A Jastrow factor for the transverse-field Ising model on an infinite chain of linked squares

Each site has a spin ½ with Pauli matrices X, Y, Z, and a string is a product of these. H is the sum of h over all shifts of the site numbers by multiples of 4. Enclose the ground-state energy per cell, e₀, for
  (a) h = 4Z₁Z₂ + 4Z₁Z₃ + 3Z₂Z₄ + 3Z₃Z₄ + 4Z₄Z₅ − 5X₁ − 2X₂ − 2X₃ − 2X₄
  (b) h = −3Z₁Z₂ − 3Z₁Z₃ − 3Z₂Z₄ − 3Z₃Z₄ − 3Z₄Z₅ − X₁ − X₂ − X₃ − X₄

Bounds are rounded outwards (lower ones down, upper ones up). Percentages come from the rounded numbers as printed.

(a) Call a bond broken if its ZZ term is positive, and let ψ be the product of a factor x for each broken bond. No off-diagonal element of H is positive, so the least value of Hψ/ψ is a lower bound (Barta). Flipping a spin multiplies ψ by x for each of its bonds that breaks, and by 1/x for each that heals. Divide the size of each ZZ coupling into shares for its first and second site. Then Hψ/ψ is a sum over sites of a field term, the coefficient of X times those factors, and a bond term, the shares of the broken bonds minus those of the others. Each site can be minimized separately. Take
bond | x | shares of its two sites
1–2 | 3/5 | 3, 1
1–3 | 3/5 | 3, 1
2–4 | 3/5 | 7/4, 5/4
3–4 | 3/5 | 7/4, 5/4
4–5 | 4/5 | 5/4, 11/4
Each line names a site's bonds, up to shifts, and gives its field term plus its bond term for every pattern, in binary order with 1 for broken (00, 01, 10, 11 for two bonds):
  site 1 (4–5, 1–2, 1–3), x = (4/5, 3/5, 3/5), shares (11/4, 3, 3): −36/25 − 35/4, −4 − 11/4, −4 − 11/4, −100/9 + 13/4, −9/4 − 13/4, −25/4 + 11/4, −25/4 + 11/4, −625/36 + 35/4; least −1019/100
  sites 2 (1–2, 2–4) and 3 (1–3, 3–4), x = (3/5, 3/5), shares (1, 7/4): −18/25 − 11/4, −2 + 3/4, −2 − 3/4, −50/9 + 11/4; least −347/100
  site 4 (2–4, 3–4, 4–5), x = (3/5, 3/5, 4/5), shares (5/4, 5/4, 5/4): −72/125 − 15/4, −9/10 − 5/4, −8/5 − 5/4, −5/2 + 5/4, −8/5 − 5/4, −5/2 + 5/4, −40/9 + 5/4, −125/18 + 15/4; least −2163/500
So e₀ ≥ −1019/100 − 347/100 − 347/100 − 2163/500 = −21.456.

For an upper bound, start from the uniform mixture with Z₁Z₂ = Z₁Z₃ = Z₃Z₄ = Z₄Z₅ = −1, repeated every four sites. With c = cos θ and s = sin θ, U = exp(iθG/2) has U†PU = cP + i·sPG if P anticommutes with G. Apply U, with all its repeats, in turn for
  G = Z₄Y₅, c₁ = 12/13, s₁ = 5/13
  G = Y₃Z₄, c₂ = 24/25, s₂ = 7/25
  G = Z₁Y₂, c₃ = 40/41, s₃ = 9/41
Only products of the fixed strings have nonzero means in the starting state, so ⟨Z₁Z₂⟩ = −c₁c₃ = −480/533, ⟨Z₁Z₃⟩ = −c₁c₂ = −288/325, ⟨Z₂Z₄⟩ = −c₃ = −40/41, ⟨Z₃Z₄⟩ = −c₂ = −24/25, ⟨Z₄Z₅⟩ = −c₁ = −12/13, ⟨X₁⟩ = s₁c₃ = 200/533, ⟨X₂⟩ = c₁s₃ = 108/533, ⟨X₃⟩ = s₂ = 7/25, ⟨X₄⟩ = 0. This gives ⟨h⟩ = 4·(−480/533) + 4·(−288/325) + 3·(−40/41) + 3·(−24/25) + 4·(−12/13) − 5·(200/533) − 2·(108/533) − 2·(7/25) ≤ −19.4874.

Hence −21.456 ≤ e₀ ≤ −19.4874, a gap of 10% of the trial energy's depth below the spectrum's mean (at 0). A ring of 12 sites, which the trial state does not fit, gives −18.121 (uncertified).

(b) Take
bond | x | shares of its two sites
1–2 | 2/5 | 5/4, 7/4
1–3 | 2/5 | 5/4, 7/4
2–4 | 2/5 | 7/4, 5/4
3–4 | 2/5 | 7/4, 5/4
4–5 | 4/5 | 3/2, 3/2
The site terms are
  site 1 (4–5, 1–2, 1–3), x = (4/5, 2/5, 2/5), shares (3/2, 5/4, 5/4): −16/125 − 4, −4/5 − 3/2, −4/5 − 3/2, −5 + 1, −1/5 − 1, −5/4 + 3/2, −5/4 + 3/2, −125/16 + 4; least −516/125
  sites 2 (1–2, 2–4) and 3 (1–3, 3–4), x = (2/5, 2/5), shares (7/4, 7/4): −4/25 − 7/2, −1, −1, −25/4 + 7/2; least −183/50
  site 4 (2–4, 3–4, 4–5), x = (2/5, 2/5, 4/5), shares (5/4, 5/4, 3/2): −16/125 − 4, −1/5 − 1, −4/5 − 3/2, −5/4 + 3/2, −4/5 − 3/2, −5/4 + 3/2, −5 + 1, −125/16 + 4; least −516/125
So e₀ ≥ −516/125 − 183/50 − 183/50 − 516/125 = −15.576.

For an upper bound, take the uniform mixture with Z₁Z₂ = Z₁Z₃ = Z₃Z₄ = Z₄Z₅ = 1, repeated every four sites. Only products of the fixed strings have nonzero means, so ⟨Z₂Z₄⟩ = 1, ⟨X₁⟩ = ⟨X₂⟩ = ⟨X₃⟩ = ⟨X₄⟩ = 0. This gives ⟨h⟩ = −3 − 3 − 3 − 3 − 3 = −15.

Hence −15.576 ≤ e₀ ≤ −15, a gap of 3.8% of the trial energy's depth below the spectrum's mean (at 0). A ring of 12 sites gives −15.278 (uncertified).